A Peierls distortion of the Hubbard model on the chain at n = 1

Spin-½ electrons move on an infinite one-dimensional lattice with sites A and B in each cell. Each cell's bonds, with the far end's cell offset in brackets, are A–B, B–A(1). Each site has two bonds.

  H = −Σ_bonds t T_ij + Σ_sites (U/2) q_i²,

with T_ij = Σ_σ (c†_iσ c_jσ + h.c.) and q_i = n_i − 1. Here t = 1 and U = 4. There is n = 1 electron per site, and e is the ground-state energy per site. A static distortion multiplies t by 1 + u on A–B, and by 1 − u on B–A(1), at an elastic cost Ku² per site, with |u| ≤ 1. For which K does the minimum of Φ = e(u) + Ku² provably lie at u ≠ 0, and where?

Bounds on e, Φ and |u| are rounded outwards (lower ones down, upper ones up), and the limits on K down. Gaps come from the printed numbers.

Lower bounds come from Anderson's argument. In a symmetry-averaged state equivalent terms have equal means, so one cell of H has the same mean as any cluster operator h with the same total coefficient for each type of term. That mean is at least the lowest level of h over all particle numbers. All sites are equivalent. At u ≠ 0 only the symmetries that keep the distortion count, so some types split. The coefficients are optimized on the sites A0 B0 A1 B1, and then on A0 B0 A1 B1 A2 B2 A3 B3, there with T_ij and S_i·S_j allowed on further pairs (S_i the spin at i), in 5 s a point. Sites are named by position, so B1 is site B of cell 1. Upper bounds are from matrix-product states of bond dimension up to 56. The gap between the two is given relative to the energy 0.5736 that the undistorted trial state gains over uncorrelated sites, filled at random so as to minimize just the on-site terms. These have energy 0.

At u = 0, with sites numbered from 1 as listed, the coefficients on four sites round to
  h = −(T_12 + T_34)/2 − T_23 + 0.35(q_1² + q_4²)/2 + 3.65(q_2² + q_3²)/2.
With 0, 1, 2, … electrons the lowest levels are about 4.00, 1.08, −0.81, −1.13, −1.360, −1.13, −0.81, 1.08, 4.00. The proved minimum gives e ≥ −1.3603/2 ≥ −0.6802.

At u = 0.5, the coefficients on four sites round to
  h = −1.5(T_12 + T_34)/2 − 0.5 T_23 + 0.71(q_1² + q_4²)/2 + 3.29(q_2² + q_3²)/2.
The levels are about 4.00, 1.58, −0.27, −1.05, −1.709, −1.05, −0.27, 1.58, 4.00. The proved minimum gives e ≥ −1.7087/2 ≥ −0.8544.

The table's other lower bounds, including all those on 8 sites, come from separate certificates that are not shown. Unless stated otherwise, what follows uses the better lower bound in each row.
u | lower bound, 4 sites | lower bound, 8 sites | upper bound | gap
0 | −0.6802 | −0.5916 | −0.5736 | 3.1%
0.1 | −0.6884 | −0.6086 | – | –
0.2 | −0.7122 | −0.6490 | −0.6453 | 0.65%
0.3 | −0.7494 | −0.7022 | −0.7003 | 0.33%
0.4 | −0.7974 | −0.7636 | −0.7627 | 0.16%
0.5 | −0.8544 | −0.8314 | −0.8309 | 0.087%
0.6 | −0.9189 | −0.9044 | −0.9042 | 0.035%
0.8 | −1.0668 | −1.0633 | −1.0632 | 0.017%
1 | −1.2361 | −1.2361 | – | –

The lattice distorts if some trial state has Φ below the lower bound at u = 0:
  u = 0.2: (−0.5916 + 0.6453)/0.2² proves it for K < 1.342
  u = 0.3: (−0.5916 + 0.7003)/0.3² proves it for K < 1.207
  u = 0.4: (−0.5916 + 0.7627)/0.4² proves it for K < 1.069
  u = 0.5: (−0.5916 + 0.8309)/0.5² proves it for K < 0.957
  u = 0.6: (−0.5916 + 0.9042)/0.6² proves it for K < 0.868
  u = 0.8: (−0.5916 + 1.0632)/0.8² proves it for K < 0.736
So u ≠ 0 for every K < 1.342. The bound from four sites would reach K < 0.622. If the trial energy at u = 0 were exact, the limit would be 1.792.

A symmetry reverses u, and e is concave in u since H is linear in it. So between grid points e lies above the chords of the lower bounds. At K = 1.1 the best trial state has Φ ≤ −0.6453 + 1.1 × 0.2² ≤ −0.6013.
range of u | slope of the chord | Φ is at least | verdict
0 to 0.1 | −0.17 | −0.5982 | excluded
0.1 to 0.2 | −0.404 | −0.6053 | possible
0.2 to 0.3 | −0.532 | −0.6070 | possible
0.3 to 0.4 | −0.614 | −0.6032 | possible
0.4 to 0.5 | −0.678 | −0.5876 | excluded
0.5 to 0.6 | −0.73 | −0.5564 | excluded
0.6 to 0.8 | −0.7945 | −0.5084 | excluded
0.8 to 1 | −0.864 | −0.3593 | excluded
Solving for the crossings, and rounding outwards, leaves 0.12 ≤ |u| ≤ 0.33.

At K = 0.74, u = 0.5 gives Φ ≤ −0.6459, which leaves 0.4 ≤ |u| ≤ 0.53. At K = 2, u = 0 gives Φ ≤ −0.5736, which leaves |u| ≤ 0.19. At K = 7, u = 0 gives Φ ≤ −0.5736, which leaves |u| ≤ 0.07.